A local energy with a node for a quartic-plus-sextic potential on the half-line

(a) A particle on the half-line x > 0, with ψ(0) = 0, has H = −d²/dx² + V with V = x⁶/2 + 9x⁴ (ħ²/2m = 1). E₀ < E₁ < … are its levels. Bound the excited level E₁.
(b) As in (a), with V = 4x⁶ + 9x⁴.
(c) As in (a), with V = 9x⁶ + 9x⁴.

Bounds are rounded outwards (lower ones down, upper ones up). Gaps and percentages come from the rounded numbers as printed.

(a) Writing ψ = xf(x) makes f a radial function in 3 dimensions, with ∇²f = f″ + 2f′/x and weight x².

Let ξ = P exp(−∫W dx) have one node in x > 0. States that vanish at ξ's node form a subspace of codimension one, on which Barta's argument works on each side, so E₁ ≥ inf U with U = Hξ/ξ = V + div W − W² + (2WP′ − ∇²P)/P and div W = W′ + 2W/x. W is chosen to cancel the pole, and primes mean d/dx.

Take P = x² − 1/3 and W = 9x/2. Then
  2WP′ − ∇²P = 18x² − 6 = 18(x² − 1/3)
  V + div W − W² = x⁶/2 + 9x⁴ − 81x²/4 + 27/2
  U = x⁶/2 + 9x⁴ − 81x²/4 + 63/2
  U − 165/8 = x⁶/2 + 9x⁴ − 81x²/4 + 87/8 = (x² − 1)²(x²/2 + 71/8) + (9/8)(x² − 4/3)² ≥ 0
so E₁ ≥ 165/8 > 20.62.

Take P = x² − 2/5 and W = 2x³/3 + 209x/60. Then
  2WP′ − ∇²P = 8x⁴/3 + 209x²/15 − 6 = (8x²/3 + 15)(x² − 2/5)
  V + div W − W² = x⁶/18 + 196x⁴/45 − 31681x²/3600 + 209/20
  U = x⁶/18 + 196x⁴/45 − 22081x²/3600 + 509/20
  U − 116/5 = x⁶/18 + 196x⁴/45 − 22081x²/3600 + 9/4 = (x² − 7/10)²(x²/18 + 133/30) + 11x²/240 + 233/3000 ≥ 0
so E₁ ≥ 116/5 = 23.2.

Upper bound. The eigenvalues of H on any two-dimensional subspace, its Ritz values, lie above E₀ and E₁ in turn. Take φ = e^(−9x²/4) and the orthogonal χ = (x² − 1/3)φ. Matrix elements are taken as (g, Hh) = ∫(g′h′ + Vgh). Averaging over the normalized φ², ⟨xⁿ⁺²⟩/⟨xⁿ⟩ = (n + 3)/9, so ⟨x²⟩ = 1/3, ⟨x⁴⟩ = 5/27, ⟨x⁶⟩ = 35/243, ⟨x⁸⟩ = 35/243 and ⟨x¹⁰⟩ = 385/2187. Then
  (φ, Hφ) = ⟨x⁶/2 + 9x⁴ + 81x²/4⟩ = 35/486 + 5/3 + 27/4 = 8251/972
  (φ, Hχ) = ⟨x⁸/2 + 53x⁶/6 + 69x⁴/4 − 63x²/4⟩ = 35/486 + 1855/1458 + 115/36 − 21/4 = −1037/1458
  (χ, Hχ) = ⟨x¹⁰/2 + 26x⁸/3 + 515x⁶/36 − 61x⁴/2 + 49x²/4⟩ = 385/4374 + 910/729 + 18025/8748 − 305/54 + 49/12 = 2671/1458
  ‖χ‖² = ⟨x⁴ − 2x²/3 + 1/9⟩ = 5/27 − 2/9 + 1/9 = 2/27
The Ritz values solve (E − 8251/972)(E − 2671/108) = 1075369/157464, so E₀ ≤ 16145/972 − √((3947/486)² + 1075369/157464) < 8.08 and E₁ ≤ 16145/972 + √((3947/486)² + 1075369/157464) < 25.15.

So 23.20 ≤ E₁ ≤ 25.15, a gap of 12% of the spacing E₁ − E₀ (16.8). Numerically (uncertified) E₁ ≈ 24.811. On the same scale the lower bounds 20.62 and 23.20 miss it by 25% and 9.6%, and the upper by 2.0%.

(b) Take P = x² − 1/3 and W = 9x/2. Then
  2WP′ − ∇²P = 18x² − 6 = 18(x² − 1/3)
  V + div W − W² = 4x⁶ + 9x⁴ − 81x²/4 + 27/2
  U = 4x⁶ + 9x⁴ − 81x²/4 + 63/2
  U − 23 = 4x⁶ + 9x⁴ − 81x²/4 + 17/2 = (x² − 3/4)²(4x² + 15) + 1/16 ≥ 0
so E₁ ≥ 23.

Upper bound. Take φ = e^(−5x²/2) and the orthogonal χ = (x² − 3/10)φ. Averaging over the normalized φ², ⟨xⁿ⁺²⟩/⟨xⁿ⟩ = (n + 3)/10, so ⟨x²⟩ = 3/10, ⟨x⁴⟩ = 3/20, ⟨x⁶⟩ = 21/200, ⟨x⁸⟩ = 189/2000 and ⟨x¹⁰⟩ = 2079/20000. Then
  (φ, Hφ) = ⟨4x⁶ + 9x⁴ + 25x²⟩ = 21/50 + 27/20 + 15/2 = 927/100
  (φ, Hχ) = ⟨4x⁸ + 39x⁶/5 + 223x⁴/10 − 35x²/2⟩ = 189/500 + 819/1000 + 669/200 − 21/4 = −177/250
  (χ, Hχ) = ⟨4x¹⁰ + 33x⁸/5 + 499x⁶/25 − 3419x⁴/100 + 49x²/4⟩ = 2079/5000 + 6237/10000 + 10479/5000 − 10257/2000 + 147/40 = 8409/5000
  ‖χ‖² = ⟨x⁴ − 3x²/5 + 9/100⟩ = 3/20 − 9/50 + 9/100 = 3/50
The Ritz values solve (E − 927/100)(E − 2803/100) = 10443/1250, so E₀ ≤ 373/20 − √((469/50)² + 10443/1250) < 8.9 and E₁ ≤ 373/20 + √((469/50)² + 10443/1250) < 28.5.

So 23.0 ≤ E₁ ≤ 28.5, a gap of 29% of the spacing E₁ − E₀ (19.1). Numerically (uncertified) E₁ ≈ 27.86. On the same scale the lower bound misses it by 25%, and the upper by 3.4%.

(c) Take P = x² − 1/3 and W = 9x/2. Then
  2WP′ − ∇²P = 18x² − 6 = 18(x² − 1/3)
  V + div W − W² = 9x⁶ + 9x⁴ − 81x²/4 + 27/2
  U = 9x⁶ + 9x⁴ − 81x²/4 + 63/2
  U − 122/5 = 9x⁶ + 9x⁴ − 81x²/4 + 71/10 = 9x²(x² − 1/2)² + 18(x² − 5/8)² + 11/160 ≥ 0
so E₁ ≥ 122/5 = 24.4.

Upper bound. Take φ = e^(−3x²) and the orthogonal χ = (x² − 1/4)φ. Averaging over the normalized φ², ⟨xⁿ⁺²⟩/⟨xⁿ⟩ = (n + 3)/12, so ⟨x²⟩ = 1/4, ⟨x⁴⟩ = 5/48, ⟨x⁶⟩ = 35/576, ⟨x⁸⟩ = 35/768 and ⟨x¹⁰⟩ = 385/9216. Then
  (φ, Hφ) = ⟨9x⁶ + 9x⁴ + 36x²⟩ = 35/64 + 15/16 + 9 = 671/64
  (φ, Hχ) = ⟨9x⁸ + 27x⁶/4 + 135x⁴/4 − 21x²⟩ = 105/256 + 105/256 + 225/64 − 21/4 = −117/128
  (χ, Hχ) = ⟨9x¹⁰ + 9x⁸/2 + 513x⁶/16 − 663x⁴/16 + 49x²/4⟩ = 385/1024 + 105/512 + 1995/1024 − 1105/256 + 49/16 = 653/512
  ‖χ‖² = ⟨x⁴ − x²/2 + 1/16⟩ = 5/48 − 1/8 + 1/16 = 1/24
The Ritz values solve (E − 671/64)(E − 1959/64) = 41067/2048, so E₀ ≤ 1315/64 − √((161/16)² + 41067/2048) < 9.6 and E₁ ≤ 1315/64 + √((161/16)² + 41067/2048) < 31.6.

So 24.4 ≤ E₁ ≤ 31.6, a gap of 34% of the spacing E₁ − E₀ (21.3). Numerically (uncertified) E₁ ≈ 30.78. On the same scale the lower bound misses it by 30%, and the upper by 3.8%.